Three charges in a plane: a moment bootstrap for the energy, and which identities to add

Particles 1, 2 and 3 move in the xy plane with masses 1, 1 and 4 and charges −1, −1 and 2, and their centre of mass is at rest. The distances of 1 and 2 from 3 are a and b, and from each other u. Throughout, ∇² stands for Σ∇ᵢ²/mᵢ and ∇f·∇g for Σ∇ᵢf·∇ᵢg/mᵢ, summed over the moving particles. E is the ground-state energy. In units with ħ = 1, in which the Coulomb energy of unit charges at unit distance is 1,
  H = −∇²/2 + V, with V = −2/a − 2/b + 1/u.
A large variational calculation gives E ≈ −9.48710 (computed), and the continuum starts at −6.4. The task is to prove a lower bound without a basis set.

The configurations are |a − b| ≤ u ≤ a + b. The cosines of the triangle's angles at 1, 2 and 3 are c₁ = (a² + u² − b²)/(2au), c₂ = (b² + u² − a²)/(2bu) and c = (a² + b² − u²)/(2ab). The lowest state is unique and has no nodes, so it is a function of a, b and u that is symmetric in a and b. With Δ = ∇²,
  |∇a|² = 5/4, |∇b|² = 5/4, |∇u|² = 2, ∇a·∇b = c/4, ∇a·∇u = c₁, ∇b·∇u = c₂, Δa = 5/(4a), Δb = 5/(4b), Δu = 2/u.

Let ψ be the lowest state, ⟨X⟩ the mean of X with weight |ψ|², and g = ∇ ln ψ. For any function f, ⟨f(H − E)⟩ = 0, which after integrating by parts reads
  ⟨f|g|²/2 + f(V − E) − Δf/4⟩ = 0.
For any vector field Y, integrating by parts gives
  ⟨Y·g + div Y/2⟩ = 0,
where div(h∇v) = ∇h·∇v + hΔv. Here Y and ∇f must stay bounded near the charges, have no jumps, and grow at most like a power, so that no boundary term is left. The bootstrap keeps a few of these identities, forgets that they come from a wave function, and allows any probability distribution of the configuration and of g that satisfies them. The bound is the lowest energy of any allowed distribution. An identity that this distribution already satisfies can't improve it alone. One that it violates may not either, if other distributions tie with it. To prove a bound, add the identities with multipliers, so that f and Y become sums, and κ multiplies the virial theorem, ⟨|g|²/2 − V′/2⟩ = 0, where V′ is the derivative of V with respect to a dilation, which multiplies each term by its degree in length. Completing the square in g gives
  ⟨f(V − E) − κV′/2 − Δf/4 + div Y/2 − |Y|²/(2(f + κ))⟩ ≤ 0, provided that f ≥ 0 and f + κ ≥ 0.
So if the function in these brackets is nowhere negative with E₀ in place of E, then (E − E₀)⟨f⟩ ≥ 0, and E ≥ E₀. “Proved” means that this was verified rigorously for all configurations by Bernstein subdivision. Proved bounds are rounded down, and the gaps and their percentages come from the bounds and E as printed. Limits are for ε → 0⁺, and a vanishing probability can still add to a mean that is large there. The distributions are rounded, so they meet even the kept identities only to within about 3% of their terms.

Each round scans a list of 25 simple identities for single additions, taking each f with its matching Y. It also looks for groups, by adding all the identities up to some degree and, if they gain, dropping the least useful in turn. It sets aside additions that gain too little, are numerically doubtful, or would bring more than 8 new identities or 20 in all. Of the rest it keeps the one with the largest estimate of ln(old gap/new gap)/(n + 1), even if another has a better bound. Here n is the number of identities added, and the gap is to the computed E. Any other additions shown are picked afterwards, and only if their bounds are worse and don't nearly tie. The tests on the distributions also come afterwards, and play no part in the choice.

Start with (1) and (2):
  (1) f = 1: ⟨|g|²⟩/2 − 2⟨1/a⟩ − 2⟨1/b⟩ + ⟨1/u⟩ − E = 0.
  (2) Y = ∇a + ∇b: ⟨∇a·g⟩ + ⟨∇b·g⟩ + 5⟨1/a⟩/8 + 5⟨1/b⟩/8 = 0.
With f = 1 and Y = 3.2∇a + 3.2∇b, E ≥ −15.4 is proved, which leaves a gap of 5.9 to the computed E.
The allowed distribution with the lowest energy is about this one (computed), which no wave function has:
  probability 1 at a = 1/ε + 0.5, b = 0.5, u = 1/ε (particle 1 far away, in line on the same side of 3), with g = −3.2∇a − 3.2∇b
  probability 13ε at a = 0.5 + ε, b = ε, u = 0.5 (particle 2 at 3, in line on the same side of 3), with g = −3.2∇a − 3.2∇b

Round 1. Some of the candidate identities, tested on this distribution with E = −15.4:
  (3) f = a + b: ⟨(a + b)|g|²⟩/2 − 5⟨1/a⟩/16 − 5⟨1/b⟩/16 − 4 − 2⟨a/b⟩ + ⟨a/u⟩ − 2⟨b/a⟩ + ⟨b/u⟩ − E⟨a + b⟩ = 0.
    Here the left side tends to +∞.
  (4) Y = a∇b + b∇a: ⟨b∇a·g⟩ + ⟨a∇b·g⟩ + 5⟨a/b⟩/8 + 5⟨b/a⟩/8 + ⟨c⟩/4 = 0.
    Here the left side tends to −∞.
  (5) Y = a∇a + b∇b: ⟨a∇a·g⟩ + ⟨b∇b·g⟩ + 5/2 = 0.
    Here the left side tends to −∞.
  (6) f = u: ⟨u|g|²⟩/2 − ⟨1/u⟩/2 + 1 − 2⟨u/a⟩ − 2⟨u/b⟩ − E⟨u⟩ = 0.
    Here the left side tends to +∞.
  (7) Y = u∇a + u∇b: ⟨u∇a·g⟩ + ⟨u∇b·g⟩ + ⟨c₁ + c₂⟩/2 + 5⟨u/a⟩/8 + 5⟨u/b⟩/8 = 0.
    Here the left side tends to −∞.
  (8) Y = u∇u: ⟨u∇u·g⟩ + 2 = 0.
    Here the left side is 0 + 2.00 ≈ 2.00.
  (9) The virial theorem, from ⟨[H, G]⟩ = 0 for the generator G of dilations: ⟨|g|²⟩/2 − ⟨1/a⟩ − ⟨1/b⟩ + ⟨1/u⟩/2 = 0.
    Here the left side is 15.4 + 0 − 15.0 + 0 ≈ 0.4.
  (10) Y = ∇u: ⟨∇u·g⟩ + ⟨1/u⟩ = 0.
    Here the left side is 0 + 0 ≈ 0.00.
Adding identities to those kept so far would give (computed):
  (3), (4) and (5): E ≥ −12.0
  (3), (4), (6), (7), (8) and (9): E ≥ −10.3
  (10): no gain (meaning under about 1% of what is left to gain)
Keep (3), (4), (6), (7), (8) and (9). Leaving one of them out would give, for example (computed):
  (3), (6), (7), (8) and (9) alone: no gain
  (3), (4), (6), (7) and (8) alone: E ≥ −10.5
With f = 1 + 1.34a + 1.34b + 1.97u, Y = (5.33 + 7b + 3.6u)∇a + (5.33 + 7a + 3.6u)∇b + 2.6u∇u and κ = 0.8, E ≥ −10.3 is proved, which leaves a gap of 0.81.
The allowed distribution with the lowest energy is about this one (computed), which no wave function has:
  probability 0.81 at a = 0.331, b = 0.123, u = 0.315 (72° apart as seen from 3), with g = −2.42∇a − 2.9∇b − 0.27∇u
  probability 0.19 at a = 0.337, b = 0.081, u = 0.256 (in line on the same side of 3), with g = −2.38∇a − 3.01∇b − 0.23∇u
  probability 0.51ε² at a = 1/ε + ε, b = ε, u = 1/ε (particle 2 at 3, particle 1 far away, in line on the same side of 3), with g = −1.09∇a − 3.2∇b − 0.79∇u
  probability 0.21ε at a = 1/ε + 0.24, b = 0.24, u = 1/ε + 0.48 (particle 1 far away, in line on opposite sides of 3), with g = −1.09∇a − 3.2∇b − 0.79∇u
  probability 0.051ε² at a = 1/ε² + 1/ε, b = 1/ε², u = 1/ε (both far away, in line on the same side of 3), with g = −2.61∇a − 2.61∇b

Round 2. Some of the candidate identities, tested on this distribution with E = −10.3:
  (10) as above.
    Here the left side is −2.37 + 3.31 ≈ 0.94.
  (11) Y = a∇u + b∇u: ⟨(a + b)∇u·g⟩ + ⟨c₁ + c₂⟩/2 + ⟨a/u⟩ + ⟨b/u⟩ = 0.
    Here the left side is −2.31 + 0.40 + 1.10 + 0.38 ≈ −0.43.
  (5) as above.
    Here the left side is −1.68 − 0.64 + 2.50 ≈ 0.18.
Adding identities to those kept so far would give (computed):
  (10) and (11): E ≥ −10.00
  (11): E ≥ −10.19
  (10): E ≥ −10.19
  (5): E ≥ −10.17
Keep (10) and (11). With f = 1 + 4.06a + 4.06b + 11u, Y = (10.4 + 19.9b + 28.3u)∇a + (10.4 + 19.9a + 28.3u)∇b + (3 − 4a − 4b + 11.8u)∇u and κ = 3, E ≥ −10.01 is proved, which leaves a gap of 0.52.

Round 3. Some of the candidate identities:
  (12) f = au + bu: ⟨(au + bu)|g|²⟩/2 − ⟨c₁ + c₂⟩/2 − ⟨a/u⟩/2 − 5⟨u/a⟩/16 − ⟨b/u⟩/2 − 5⟨u/b⟩/16 + ⟨a⟩ − 2⟨au/b⟩ − 2⟨bu/a⟩ + ⟨b⟩ − 4⟨u⟩ − E⟨au + bu⟩ = 0.
  (13) Y = au∇b + bu∇a: ⟨bu∇a·g⟩ + ⟨au∇b·g⟩ + 5⟨au/b⟩/8 + 5⟨bu/a⟩/8 + ⟨ac₂⟩/2 + ⟨bc₁⟩/2 + ⟨uc⟩/4 = 0.
  (14) Y = au∇a + bu∇b: ⟨au∇a·g⟩ + ⟨bu∇b·g⟩ + 5⟨u⟩/2 + ⟨ac₁⟩/2 + ⟨bc₂⟩/2 = 0.
  (15) f = u²: ⟨u²|g|²⟩/2 − 2 − 2⟨u²/a⟩ − 2⟨u²/b⟩ + ⟨u⟩ − E⟨u²⟩ = 0.
  (16) Y = u²∇a + u²∇b: ⟨u²∇a·g⟩ + ⟨u²∇b·g⟩ + 5⟨u²/a⟩/8 + 5⟨u²/b⟩/8 + ⟨u(c₁ + c₂)⟩ = 0.
  (17) f = a² + b²: ⟨(a² + b²)|g|²⟩/2 − 5/2 − 2⟨a²/b⟩ + ⟨a²/u⟩ − 2⟨a⟩ − 2⟨b²/a⟩ + ⟨b²/u⟩ − 2⟨b⟩ − E⟨a² + b²⟩ = 0.
  (18) Y = a²∇b + b²∇a: ⟨b²∇a·g⟩ + ⟨a²∇b·g⟩ + 5⟨a²/b⟩/8 + 5⟨b²/a⟩/8 + ⟨ac⟩/4 + ⟨bc⟩/4 = 0.
  (19) Y = a²∇a + b²∇b: ⟨a²∇a·g⟩ + ⟨b²∇b·g⟩ + 15⟨a⟩/8 + 15⟨b⟩/8 = 0.
Adding identities to those kept so far would give (computed):
  (12), (13) and (14): E ≥ −9.94
  (15) and (16): no gain
  (5): E ≥ −9.98
  (17), (18) and (19): E ≥ −9.85
Keep (17), (18) and (19). Leaving one of them out would give, for example (computed):
  (17) and (18) alone: E ≥ −9.86
With f = 1 + 1.425a + 1.425b + 5.31u + 1.125a² + 1.125b², Y = (6.66 + 9b + 12.63u + 2a² + 3.6b²)∇a + (6.66 + 9a + 12.63u + 3.6a² + 2b²)∇b + (1 − 2a − 2b + 6.7u)∇u and κ = 1.7, E ≥ −9.86 is proved, which leaves a gap of 0.37.
One more round was tried, but did not end in a better proved bound.

With 13 identities, the gap is 6.3% of the first one, and 12% of the binding energy.